Temple and Schur bounds for Mn₄ as a square

Sites 1, 3 are Mn³⁺ (s = 2); sites 2, 4 are Mn²⁺ (s = 5/2). H = Σ J Sᵢ·Sⱼ over 4 bonds (model values, cm⁻¹):
J = 5 on 3–4
J = 4 on 1–2, 1–4, 2–3
Bound E(S), the lowest energy of total spin S, and find the ground state's spin.

Bounds are rounded outwards (lower ones down, upper ones up), and the squared elements w and the terms of Schur's sum are rounded up. Errors and differences come from the printed numbers.

With S(…) summing spins, H is H₀ = 4 S(1,3)·S(2,4) plus V = S₃·S₄. If S(1,3) and S(2,4) have spins a and b, H₀ has Kambe's levels ε = −2 a(a+1) − 2 b(b+1) + 2 S(S+1). Also S₃·S₄ ≥ −2×(5/2 + 1) = −7.

By Weyl, a sector's nth level is at least its nth ε − 7; ρ is this bound for n = 2. Its first Kambe state has ⟨H⟩ = η ≥ E, where each bond of V adds J × projection factors × the dot product of the groups it joins. V's squared elements w to other states follow from 6j symbols, and only nonzero ones are listed. Temple gives E ≥ η − Σw/(ρ − η) if η < ρ. The Schur complement gives E ≥ L if L < ρ and Σ w/(ε − 7 − L) ≤ η − L.

S = 1, 13 multiplets: (a, b) = (4, 5) at ε = −96, (4, 4) at −76, (3, 4) at −60, (4, 3) at −60, …
  η = −96 + 1×(1/2)×(1/2)×(−24) = −102, and ρ = −83.
  To (4, 4) at −76: w < 0.3056
  To (3, 4) at −60: w < 1.528
  Temple: E ≥ −102 − 1.8336/19 ≥ −102.0966.
  Schur: L = −102.0597 works, as 0.3056/19.0597 + 1.528/35.0597 ≤ 0.01604 + 0.04359 = 0.05963 ≤ 0.0597.

S = 2, 18 multiplets: (a, b) = (4, 5) at ε = −88, (3, 5) at −72, (4, 4) at −68, (3, 4) at −52, …
  η = −88 + 1×(1/2)×(1/2)×(−22) = −93.5, and ρ = −79.
  To (3, 5) at −72: w = 3/4 = 0.75
  To (4, 4) at −68: w = 7/8 = 0.875
  To (3, 4) at −52: w = 11/8 = 1.375
  Temple: E ≥ −93.5 − 3/14.5 ≥ −93.7069.
  Schur: L = −93.6379 works, as 0.75/14.6379 + 0.875/18.6379 + 1.375/34.6379 ≤ 0.05124 + 0.04695 + 0.0397 = 0.13789 ≤ 0.1379.

Diagonalization certifies −102.053470 ≤ E(1) ≤ −102.053469. Errors from that upper end, relative to η − E ≈ −102 + 102.053469 = 0.053469, with Schur and Ritz keeping the lowest Kambe states exactly:
  Weyl: ≥ −103 (1770%)
  Temple: ≥ −102.0966 (81%)
  1 state: ≥ −102.0597 (12%), ≤ −102 (100%)
  2 states: ≥ −102.0570 (6.6%), ≤ −102.0143 (73%)
  4 states: ≥ −102.053484 (0.028%), ≤ −102.05332 (0.28%)
  5 states: ≥ −102.053476 (0.013%), ≤ −102.053397 (0.13%)
Second-order perturbation theory, −102 − 0.3056/20 − 1.528/36 ≈ −102.0577, is too low by 7.9% of η − E.

For other spins Weyl gives E(0) ≥ −87 from (4, 4), E(3) ≥ −83 from (4, 5), E(4) ≥ −67 from (4, 5), and no less for the rest. So S = 1 is lowest, by between −93.6379 + 102.053469 = 8.415569 and −93.5 + 102.05347 = 8.55347 cm⁻¹.